Exactly solvable pieces for the mixed-spin (1, 1/2) Heisenberg model on a 1/8-depleted square lattice, J = (2/3, 1, 1/4)

Spins 1 (A sites) and 1/2 (B and C sites) sit on an infinite square lattice with 1/8 of its sites removed. Its 2D cell has seven sites (A1, A2, B, C1 to C4), and C3(0,1) is C3 shifted by (0,1) cells. Each cell's twelve bonds form three symmetry classes:
class 1, J₁ = 2/3: A1–C1, A1–C2, A2–C3, A2–C4 (making three-site paths)
class 2, J₂ = 1: B–C1, B–C2, B–C3(0,1), B–C4(0,1) (making four-arm stars)
class 3, J₃ = 1/4: A1–C3, A1–C4(−1,0), A2–C1, A2–C2(1,0) (making three-site paths)
H = Σ J Sᵢ·Sⱼ counts each bond once, with ħ = 1. Bound the ground-state energy per site, e.

Decimal bounds are rounded outwards (lower ones down, upper ones up). Gaps and percentages come from the printed numbers.

Let cₖ be the mean of ⟨S·S⟩ over class k. The classes have 4/7, 4/7 and 4/7 bonds per site, so e = (8/21)c₁ + (4/7)c₂ + (1/7)c₃. An operator inequality on a small piece, averaged over its symmetry copies, constrains c₁, c₂ and c₃ in any state. Minimizing e under such constraints gives a lower bound. A piece's sites are numbered as listed, and a sum of spins shares its letter with its quantum number.

Single bonds allow −1 ≤ c₁, c₃ ≤ 1/2 for spins 1/2 and 1 and −3/4 ≤ c₂ ≤ 1/4 for spins 1/2 and 1/2, so e ≥ −20/21, with the optimum c = (−1, −3/4, −1).

Stars.
(a) On the two-arm star {C1, B, A1}, K = S₂+S₃ and T = S₁+K give S₁·K = (1/2)T(T+1) − (1/2)K(K+1) − 3/8, with minimum −5/4 at (K, T) = (3/2, 1) (next −3/4 at (1/2, 0), then 1/4 at (1/2, 1)). Its bonds 1–3 (class 1) and 1–2 (class 2) give c₁ + c₂ ≥ −5/4, which the last optimum's −7/4 violates.
(b) On the three-arm star {C1, B, A1, A2}, K = S₂+S₃+S₄ and T = S₁+K give S₁·K = (1/2)T(T+1) − (1/2)K(K+1) − 3/8, with minimum −7/4 at (K, T) = (5/2, 2) (next −5/4 at (3/2, 1), then −3/4 at (1/2, 0)). Its bonds 1–3 (class 1), 1–2 (class 2) and 1–4 (class 3) give c₁ + c₂ + c₃ ≥ −7/4, which the last optimum's −11/4 violates.
(c) On the four-arm star {B, C1, C2, C3(0,1), C4(0,1)}, K = S₂+S₃+S₄+S₅ and T = S₁+K give S₁·K = (1/2)T(T+1) − (1/2)K(K+1) − 3/8, with minimum −3/2 at (K, T) = (2, 3/2) (next −1 at (1, 1/2), then 0 at (0, 1/2)). Its four bonds of class 2 give 4c₂ ≥ −3/2, which the last optimum's −3 violates.
By (a), (b) and (c), e = (5/21)(c₁ + c₂) + (1/7)(c₁ + c₂ + c₃) + (1/21)(4c₂) ≥ −25/84 − 1/4 − 1/14 = −13/21, now at c = (−7/8, −3/8, −1/2).

Complete multipartite pieces.
(d) On the square {C1, C3, A1, A2} (opposite corners first), K = S₁+S₂, L = S₃+S₄ and T = K+L give K·L = (1/2)T(T+1) − (1/2)L(L+1) − (1/2)K(K+1), with minimum −3 at (K, L, T) = (1, 2, 1) (next −2 at (1, 1, 0)). Its bonds 1–3, 2–4 (class 1) and 1–4, 2–3 (class 3) give 2c₁ + 2c₃ ≥ −3, which the last optimum's −11/4 satisfies.
They gain nothing, as c = (−7/8, −3/8, −1/2) still satisfies both inequalities kept for these pieces. The other is 2c₁ + 2c₂ ≥ −5/2, from equal weights on the square {C1, C2, B, A1} (opposite corners first).

Trial states give upper bounds.
Put C1, C2, C3 and C4 down and A1, A2 and B up in every cell. Then 4 of 4, 4 of 4 and 4 of 4 bonds are antiparallel, so c = (−1/2, −1/4, −1/2) and e ≤ −17/42 < −0.4047.
On each antiparallel bond of class 1 or 2, with i up and j down, now apply exp(−2iθ SˣᵢSʸⱼ), and write s = sin θ, u = cos θ. These gates commute, and a partner of spin S shortens a site's mean spin by u^(2S). Summing 2S over a site's partners gives m = 2 (A1, A2), 4 (B) and 3 (C1, C2, C3, C4). With g = uᵐ⁻¹, a gated bond's ⟨S·S⟩ is multiplied by gᵢgⱼ + s(gᵢ + gⱼ), and any other's by u^(2S) for each partner that its ends don't share:
  c₁ = −(1/2)u³ − (1/2)su − (1/2)su²
  c₂ = −(1/4)u⁵ − (1/4)su² − (1/4)su³
  c₃ = −(1/2)u⁵
At s = 0.32, c ≈ (−0.7204, −0.3307, −0.3817) and e ≤ −0.5179.
Or isolate the bond {C1, A1}, the two-arm star {A2, C3, C4} and the bond {B, C2}, repeated in every cell. Rotation-averaged ground states make all other bonds vanish. On {A2, C3, C4}, K = S₂+S₃ and T = S₁+K give (2/3)S₁·K = (1/3)T(T+1) − (1/3)K(K+1) − 2/3, with minimum −4/3 at (K, T) = (1, 0). So e ≤ (−2/3 − 4/3 − 3/4)/7 = −11/28 < −0.3928.

Each row keeps the pieces above it, except in the last column. Gaps run from the exact fractions above to the −0.5179 of the gated state, relative to its magnitude.
pieces added | inequalities kept for these pieces (the strongest for each left side) | e ≥ | gap | e ≥ from these and single bonds
single bonds | 6 | −0.9524 | 84% | −0.9524
stars | 9 | −0.6191 | 20% | −0.6191
complete multipartite pieces | 2 | −0.6191 | 20% | −0.7620
The last column also rests on:
  for complete multipartite pieces, e = (1/3)c₂ + (1/14)(2c₁ + 2c₃) + (5/42)(2c₁ + 2c₂) ≥ −1/4 − 3/14 − 25/84 = −16/21
Of the inequalities kept in all rows together, six aren't printed above, as no bound in the table needs them.

So −0.6191 ≤ e ≤ −0.5179. The gated state leaves slack 0.1989 in (a), 0.3172 in (b) and 0.1772 in (c). Multiplied by 5/21, 1/7 and 1/21, that is 47%, 45% and 8% of the gap of 0.1012. With e ≤ −0.5179, single bonds and the lettered inequalities force c₁ ≤ −0.450; −0.375 ≤ c₂ ≤ −0.114; −0.925 ≤ c₃ ≤ 0.209.

Varying J₁ alone also uses:
  c₂ + c₃ ≥ −5/4, from equal weights on the two-arm star {C1, B, A2}
The bound is then a broken line:
J₁ | optimal c | e ≥
0 to 1/4 | (−1/2, −3/8, −7/8) | −19/56 − (2/7)J₁
1/4 to 1 | (−7/8, −3/8, −1/2) | −2/7 − (1/2)J₁
1 to 2 | (−1, −1/4, −1/2) | −3/14 − (4/7)J₁